Spectral gap of a quantum graph with 14 vertices and 20 wires

The wires are BC, CD, CI, FG, HK, IJ of length 1; AB, AJ, AL, BE, BK, DG, DM, EF, EH, FI, GI, GJ, HJ, KN of length 2. The Hamiltonian is −d²/dx², with ψ continuous and outgoing slopes that add up to zero at each vertex, so λ₁ = 0. Bound the gap λ₂. Which wire's length matters most?

Bounds are rounded outwards (lower ones down, upper ones up). Percentages and ratios come from the printed bounds.

Cutting AL, DM or KN disconnects the graph, so rearrangement compares it only with an interval of the same length 34 (Nicaise): λ₂ ≥ π²/1156 ≥ 0.00853.

From above, take ψ linear on each wire, with A = 3, B = 2, C = −3, D = −7, E = 2, F = −3, G = −5, H = 5, I = −3, J = −1, K = 8, L = 4, M = −11, N = 12.

wire | ℓ | ∫ψ′² | ∫ψ | ∫ψ²
AB | 2 | 1/2 | 5 | 38/3
AJ | 2 | 8 | 2 | 14/3
AL | 2 | 1/2 | 7 | 74/3
BC | 1 | 25 | −1/2 | 7/3
BE | 2 | 0 | 4 | 8
BK | 2 | 18 | 10 | 56
CD | 1 | 16 | −5 | 79/3
CI | 1 | 0 | −3 | 9
DG | 2 | 2 | −12 | 218/3
DM | 2 | 8 | −18 | 494/3
EF | 2 | 25/2 | −1 | 14/3
EH | 2 | 9/2 | 7 | 26
FG | 1 | 4 | −4 | 49/3
FI | 2 | 0 | −6 | 18
GI | 2 | 2 | −8 | 98/3
GJ | 2 | 8 | −6 | 62/3
HJ | 2 | 18 | 4 | 14
HK | 1 | 9 | 13/2 | 43
IJ | 1 | 4 | −2 | 13/3
KN | 2 | 8 | 20 | 608/3
all | 34 | 148 | 0 | 2290/3

Its mean is zero, so λ₂ ≤ 148/(2290/3) = 222/1145 ≤ 0.1939.

On all such functions, ∫ψ′² − 0.18∫ψ² has the diagonal (1.14, 2.08, 2.82, 1.7, 1.14, 1.7, 2.08, 1.7, 2.64, 2.08, 1.7, 0.38, 0.38, 0.38) and the off-diagonals −1.03 for ℓ = 1 and −0.56 for ℓ = 2. Of its pivots 1.14, 1.80, 2.23, 1.22, 0.903, 1.35, 0.970, 1.16, −0.732, 10.3, 1.21, 0.121, 0.131, 0.051, one is negative, so these functions' gap exceeds 0.18. The rest of a general ψ vanishes at the vertices, adds its energy without a cross term, and costs at least π²/4. By Cauchy–Schwarz, 1/λ₂ ≤ 1/0.18 + 4/π², so λ₂ ≥ 0.1677. Dividing the wires into equal elements, the same two arguments give:

length | nodes | lower | upper | width/upper | time
1 | 28 | 0.1813 | 0.1848 | 1.9% | 3 ms
1/2 | 62 | 0.18184 | 0.18269 | 0.47% | 3 ms
1/4 | 130 | 0.18195 | 0.18217 | 0.12% | 10 ms
1/8 | 266 | 0.181985 | 0.182039 | 0.030% | 40 ms

On a wire of length ℓ, a solution of energy k² is fixed by its end values, which allows an exact count. The number of levels below k² is Σ⌊kℓ/π⌋ plus the number of negative Gaussian pivots of the vertex matrix with diagonal Σ cot kℓ and off-diagonals −1/sin kℓ.

Here every kℓ is below π, so only the pivots count.

k | pivots, A to N | count
0.4266 | 2.62, 4.15, 5.19, 2.82, 2.03, 3.08, 2.11, 2.51, −3.19, 16.8, 2.68, 0.224, 0.219, 9.9×10⁻⁵ | 1
0.42661 | 2.62, 4.15, 5.19, 2.82, 2.03, 3.08, 2.10, 2.51, −3.19, 16.7, 2.68, 0.224, 0.219, −1.6×10⁻⁵ | 2

The count alone gives 0.1819875 ≤ λ₂ ≤ 0.1819961, and its lower bound is 21 times the first one.

Shortening a wire cannot lower λ₂. Here each in turn loses a length of 1/2.

wire | trial ψ at its vertices | new λ₂ ≥ | new λ₂ ≤ | change of midpoint
BK | 2, 8 | 0.18952 | 0.18953 | +4.1%
HJ | 5, −1 | 0.18783 | 0.18784 | +3.2%
BC | 2, −3 | 0.19866 | 0.19867 | +9.2%
EF | 2, −3 | 0.18673 | 0.18674 | +2.6%
AJ | 3, −1 | 0.18327 | 0.18328 | +0.71%
CD | −3, −7 | 0.19398 | 0.19399 | +6.6%
DM | −7, −11 | 0.19160 | 0.19161 | +5.3%
GJ | −5, −1 | 0.18561 | 0.18562 | +2.0%
KN | 8, 12 | 0.19219 | 0.19220 | +5.6%
EH | 2, 5 | 0.18538 | 0.18539 | +1.9%
HK | 5, 8 | 0.19001 | 0.19002 | +4.4%
DG | −7, −5 | 0.18719 | 0.18720 | +2.9%
FG | −3, −5 | 0.18514 | 0.18515 | +1.7%
GI | −5, −3 | 0.18431 | 0.18432 | +1.3%
IJ | −3, −1 | 0.18650 | 0.18651 | +2.5%
AB | 3, 2 | 0.18255 | 0.18256 | +0.31%
AL | 3, 4 | 0.18273 | 0.18274 | +0.41%
BE | 2, 2 | 0.18245 | 0.18246 | +0.25%
CI | −3, −3 | 0.18309 | 0.18311 | +0.61%
FI | −3, −3 | 0.18328 | 0.18329 | +0.71%

Among these, the largest rise is 9.2%, for BC.